Temple's bound as a function of the coupling for a hindered plane rotor

A plane rotor has H = −d²/dθ² + V with V = gP and P = cos θ, on 2π-periodic functions and in units of its rotational constant. E₀ is its lowest energy. Enclose E₀ by explicit functions of a small g ≥ 0.

Bounds are rounded outwards (lower ones down, upper ones up). Percentage gaps come from the rounded numbers as printed.

The ground state has no node, so work among states even in θ. Put c = cos θ ∈ [−1, 1].

At g = 0, φ = 1 has energy 0 and the next level is 1. As
  P + 1 = c + 1 ≥ 0
the next level stays at or above 1 − g. Averaging over the normalized measure, ⟨cⁿ⁺²⟩/⟨cⁿ⟩ = (n + 1)/(n + 2) and odd moments vanish, so ⟨c²⟩ = 1/2 and ⟨c⁴⟩ = 3/8. Then
  ⟨P⟩ = ⟨c⟩ = 0
  ⟨P²⟩ = ⟨c²⟩ = 1/2
so for g < 1, Temple's inequality puts E₀ between η = 0 and η − (1/2)g²/(1 − g).

The state ψ = (1 + gh)φ with h = −c has ⟨h⟩ = 0 and cancels the first order, leaving (H − η)ψ = g²Rφ with R = Ph = −c². Here
  ⟨h²⟩ = ⟨c²⟩ = 1/2
  ⟨R⟩ = ⟨−c²⟩ = −1/2
  ⟨hR⟩ = ⟨c³⟩ = 0
  ⟨R²⟩ = ⟨c⁴⟩ = 3/8
So the squared norm is N = 1 + g²/2, and the form of H − η is q = −g²/2. With Δ = 1 − g, Temple's inequality reads (Δq − g⁴⟨R²⟩)/(ΔN − q) ≤ E₀ − η ≤ q/N while ΔN > q, that is
  (−g²/2 + g³/2 − 3g⁴/8)/(1 − g + g² − g³/2) ≤ E₀ − η ≤ (−g²/2)/(1 + g²/2)
Both sides start with the second-order term −g²/2.

At three couplings, the last bounds on E₀ and their gap as a share of the second-order term are
g | lower | upper | numerical (uncertified) | size of that term | gap
1/10 | −0.0049891 | −0.0049751 | −0.0049783 | 0.00500 | 0.28%
1/4 | −0.03095 | −0.03030 | −0.03044 | 0.0313 | 2.1%
1/2 | −0.1250 | −0.1111 | −0.1138 | 0.125 | 11%